Ground-state energy of soft matter on a line with the contact repulsion max(0, 1 − r/2.7)^(3/2)

Identical classical particles lie on a line at mean density 1, with the pair energy v(r) = max(0, 1 − r/2.7)^(3/2). They may coincide. Bound e₀, the infimum of the energy per particle e over all periodic configurations, with any cell and any number of particles in it.

Bounds are rounded outwards (lower ones down, upper ones up) after allowing for numerical error, which can move even a round value. Unless stated otherwise, gaps come from the printed bounds.

Poisson summation gives, for any smooth and rapidly falling radial h,
e = [ĥ(0) − h(0)]/2 + ½ Σ n (v − h)(r) + ½ Σ m ĥ(k),
where n is the mean number of partners at distance r, m ≥ 0 is the Bragg intensity at |k| > 0 (1 for each reciprocal vector of a lattice), and transforms use exp(−2πik·x). The first term is Cohn and Kumar's bound if h ≤ v and ĥ ≥ 0. Numerically v̂(0) = 2.160, and v̂ stays above −10⁻⁵ up to k = 4.

The best trial crystal from a wider scan, and four of its rivals, with each pair on a site costing v(0) = 1. Both v and e use the unrounded r, and e covers all shells, with the tail bounded.
crystal | per site | first three r (n) on other sites | v(r) | e, at most
evenly spaced | 1 | 1 (2), 2 (2), 3 (2) | 0.500, 0.132, 0 | 0.63162
evenly spaced | 2 | 2 (4), 4 (4), 6 (4) | 0.132, 0, 0 | 0.765
evenly spaced | 3 | 3 (6), 6 (6), 9 (6) | 0, 0, 0 | 1.001
evenly spaced | 4 | 4 (8), 8 (8), 12 (8) | 0, 0, 0 | 1.501
evenly spaced | 5 | 5 (10), 10 (10), 15 (10) | 0, 0, 0 | 2.01
Here v is convex, so Jensen's inequality for the j-th neighbours, whose mean distance is j, already proves even spacing optimal. What follows shows how well the Fourier method recovers that.

A certificate of degree 3. With x = 0.5πr² and y = πk²/0.5, the transform takes x, x², x³ times e⁻ˣ to 0.5 − y, 0.75 − 3y + y², 1.875 − 11.25y + 7.5y² − y³ times 0.5^(−1/2) e⁻ʸ. So
h = (0.951 − 0.113x + 0.763x² − 0.0677x³) e⁻ˣ has
ĥ = 0.5^(−1/2) (1.3398125 − 1.414375y + 0.25525y² + 0.0677y³) e⁻ʸ.
Interval arithmetic proves h ≤ v and ĥ ≥ 0. It's nearly tight at r = 0.19 (v = 0.8963, h = 0.8948), r = 1.03 (v = 0.4864, h = 0.4852), r = 2.7 (v = 0, h = −2.072×10⁻⁵) and k = 0.52 (ĥ = 0.0015). With ĥ(0) = 1.8948 it gives e₀ ≥ 0.47.

Higher degrees, verified in the same way, with the best of five widths. Gaps are relative to the correlation energy, 0.4484, by which the upper bound undercuts the 1.08 of uncorrelated particles. The shells (uncertified) are the first with a weight over 0.001 in the relaxed optimum, the cheapest n, m ≥ 0 that obey Poisson's formula to that degree. No configuration need have them.
degree | x/πr² | r (n) | k (m) | lower bound | gap | seconds (for that width)
3 | 0.5 | 0.189 (0.73), 1.029 (0.6), 2.7 (118) | 0.517 (1.5) | 0.475 | 35% | 0.08
7 | 0.5 | 0.808 (0.92), 1.301 (1.45), 1.893 (0.91) | 0.799 (0.85), 1.199 (1.01) | 0.6168 | 3.3% | 0.1
15 | 0.5 | 0.932 (1.58), 1.414 (0.34), 1.752 (1.29) | 0.779 (0.49), 1.127 (1.72) | 0.6199 | 2.6% | 0.2
27 | 0.5 | 0.914 (1.42), 1.112 (0.17), 1.356 (0.18) | 0.77 (0.5), 1.13 (1.59) | 0.6201 | 2.6% | 0.3
41 | 1 | 0.872 (0.67), 0.968 (0.85), 1.172 (0.12) | 0.769 (0.5), 1.131 (1.59) | 0.6201 | 2.6% | 0.5
So 0.6201 ≤ e₀ ≤ 0.63162.

The gap, from unrounded values, shell by shell in the best trial state:
shell | n or m | share of gap
r = 1 | 2 | under 0.1%
r = 2 | 2 | 0.9%
r = 3 | 2 | 73.5%
k = 1 | 2 | 18.7%
k = 2 | 2 | 5.5%
k = 3 | 2 | 1.0%
Farther shells supply 0.4%.

The last h also proves e₀ ≥ 1.04069ρ − 0.42059 at every density ρ.

The relaxed optimum ignores that particles are indivisible. Its shells, unrounded, give the count X in a random interval of length 1.6 the variance 0.144, but an integer with that mean has at least 0.24. Averaging (X − 1)(X − 2) ≥ 0 gives Yamada's condition Σ n γ(r) ≥ 1.2, where γ is the overlap of two such windows, which ends at r = 1.6. So h + λγ ≤ v adds 0.6λ to the bound. With λ ≈ 0.17 and a new h of degree 41, 0.62384 ≤ e₀ ≤ 0.63162, which closes 32% of the gap. The first shells move to r (n) = 0.717 (0.56), 0.819 (0.19), 1.015 (0.12), 1.18 (0.35).